Which solvable potential comes closest to a sum of two powers?

In the continuum in three dimensions, H = −∇² + V(r) (ħ = 1, mass ½), with V(r) = r^(1/3) − 0.2/r. With n radial nodes, bound the levels (n = 0, ℓ = 4), (n = 3, ℓ = 0), (n = 0, ℓ = 6) and (n = 2, ℓ = 3) by pointwise comparison with solvable potentials. Errors, in brackets, are relative to the kinetic energy.

Bounds are rounded outwards (lower ones down, upper ones up). Errors and the gap come from the printed numbers.

Let U be V plus the centrifugal term. If U − W ≥ c everywhere, min–max puts each level above c plus W's level, and U − W ≤ c puts it below. Each c is proved in interval arithmetic, for rounded parameters. Only some of the forms tried are listed. On each side the last is the best, leaving aside any that barely improves on a simpler one. Errors are measured from the middle of the node count's interval.

For n = 0, ℓ = 4, U = r^(1/3) − 0.2/r + 20/r², and a validated node count gives 2.39900 < E < 2.39901, with a kinetic energy near 0.356.
- The Coulomb form, W = s(s − 1)/r² − b/r, has the level −b²/(2n + 2s)². With s = 5 and b = 5.96: W = 20/r² − 5.96/r and U − W ≥ 2.7184, tightest at r ≈ 8.5. Adding −(5.96/10)² ≈ −0.3552 gives E ≥ 2.363 (10%).
- The Pöschl–Teller form, W = α²s(s − 1)/sinh²(αr) − α²b(b + 1) sech²(αr), has the level −α²(b − s − 2n)² if b > s + 2n. With α = 0.08, s = 4.41 and b = 12.5: W = 0.09624384/sinh²(0.08r) − 1.08 sech²(0.08r) and U − W ≥ 2.81548, tightest at r ≈ 11. Adding −(0.08·8.09)² ≈ −0.41887 gives E ≥ 2.3966 (0.68%).
- From below, the search found no gain from moving s away from 5 in the Coulomb form.
- The oscillator form, W = s(s − 1)/r² + b²r², has the level b(4n + 2s + 1). With s = 5 and b = 0.0649: W = 20/r² + 0.00421201r² and U − W ≤ 1.7172, tightest at r ≈ 9.3. Adding 0.0649·11 ≈ 0.7139 gives E ≤ 2.432 (9.3%).
- The trigonometric Rosen–Morse form, W = s(s − 1)α²/sin²(αr) − bα cot(αr), has the level −b²/(2n + 2s)² + α²(n + s)² inside a wall at π/α. With α = 0.094, s = 6.15 and b = 6.82: W = 0.27985821/sin²(0.094r) − 0.64108 cot(0.094r) and U − W ≤ 2.37383, tightest at r ≈ 6.5 and 11. Adding 0.5781² − (6.82/12.3)² ≈ 0.02676 gives E ≤ 2.4006 (0.45%).
- From above, the search found no gain from moving s away from 5 in the oscillator form.
The gap is 1.1%. This is how far the two best curves lie from U:
r | 4.9 | 6.7 | 8.9 | 11 | 14
probability inside r | 2% | 15% | 51% | 82% | 98%
Pöschl–Teller, below | 0.00966 | 0.00147 | 0.00170 | 0.00004 | 0.00674
trigonometric Rosen–Morse, above | 0.00769 | 0.00005 | 0.00069 | 0.00021 | 0.00780

For n = 3, ℓ = 0, U = r^(1/3) − 0.2/r, and a validated node count gives 2.5010 < E < 2.5011, with a kinetic energy near 0.376.
- Pöschl–Teller, with α = 0.13, s = 0.77 and b = 9.23: W = −0.00299299/sinh²(0.13r) − 1.59574701 sech²(0.13r) and U − W ≥ 2.5313, tightest at r ≈ 0.83 and 12. Adding −(0.13·2.46)² ≈ −0.1023 gives E ≥ 2.429 (19%).
- Oscillator, with s = 1 and b = 0.0521: W = 0.00271441r² and U − W ≤ 1.8819, tightest at r ≈ 12. Adding 0.0521·15 ≈ 0.7815 gives E ≤ 2.664 (43%).
- Trigonometric Rosen–Morse, with α = 0.13, s = 1.99 and b = 3.23: W = 0.03329469/sin²(0.13r) − 0.4199 cot(0.13r) and U − W ≤ 2.2539, tightest at r ≈ 1.6 and 14. Adding 0.6487² − (3.23/9.98)² ≈ 0.3161 gives E ≤ 2.570 (18%).

For n = 0, ℓ = 6, U = r^(1/3) − 0.2/r + 42/r², and a validated node count gives 2.638214 < E < 2.638215, with a kinetic energy near 0.387.
- Coulomb, with s = 7 and b = 8.63: W = 42/r² − 8.63/r and U − W ≥ 2.99, tightest at r ≈ 11. Adding −(8.63/14)² ≈ −0.3800 gives E ≥ 2.610 (7.3%).
- Pöschl–Teller, with α = 0.06, s = 6.2 and b = 17.5: W = 0.116064/sinh²(0.06r) − 1.1655 sech²(0.06r) and U − W ≥ 3.09674, tightest at r ≈ 14. Adding −(0.06·11.3)² ≈ −0.45968 gives E ≥ 2.6370 (0.31%).
- Oscillator, with s = 7 and b = 0.0514: W = 42/r² + 0.00264196r² and U − W ≤ 1.8925, tightest at r ≈ 12. Adding 0.0514·15 ≈ 0.7710 gives E ≤ 2.664 (6.7%).
- Trigonometric Rosen–Morse, with α = 0.071, s = 8.57 and b = 9.88: W = 0.3270343709/sin²(0.071r) − 0.70148 cot(0.071r) and U − W ≤ 2.601075, tightest at r ≈ 9.0 and 14. Adding 0.60847² − (9.88/17.14)² ≈ 0.037965 gives E ≤ 2.63904 (0.21%).

For n = 2, ℓ = 3, U = r^(1/3) − 0.2/r + 12/r², and a validated node count gives 2.65121 < E < 2.65122, with a kinetic energy near 0.390.
- Coulomb, with s = 4 and b = 7.24: W = 12/r² − 7.24/r and U − W ≥ 2.8583, tightest at r ≈ 9.8. Adding −(7.24/12)² ≈ −0.3640 gives E ≥ 2.494 (40%).
- Pöschl–Teller, with α = 0.071, s = 3.38 and b = 15.4: W = 0.0405518204/sinh²(0.071r) − 1.27315496 sech²(0.071r) and U − W ≥ 2.9646, tightest at r ≈ 15. Adding −(0.071·8.02)² ≈ −0.3242 gives E ≥ 2.640 (2.9%).
- Oscillator, with s = 4 and b = 0.0474: W = 12/r² + 0.00224676r² and U − W ≤ 1.9569, tightest at r ≈ 13. Adding 0.0474·17 ≈ 0.8058 gives E ≤ 2.763 (29%).
- Trigonometric Rosen–Morse, with α = 0.086, s = 5.35 and b = 7.13: W = 0.17212341/sin²(0.086r) − 0.61318 cot(0.086r) and U − W ≤ 2.49677, tightest at r ≈ 4.9 and 15. Adding 0.6321² − (7.13/14.7)² ≈ 0.16429 gives E ≤ 2.6611 (2.5%).

By these comparisons, the step from (n = 0, ℓ = 4) up to (n = 3, ℓ = 0) is between 0.02 and 0.18, which proves their order.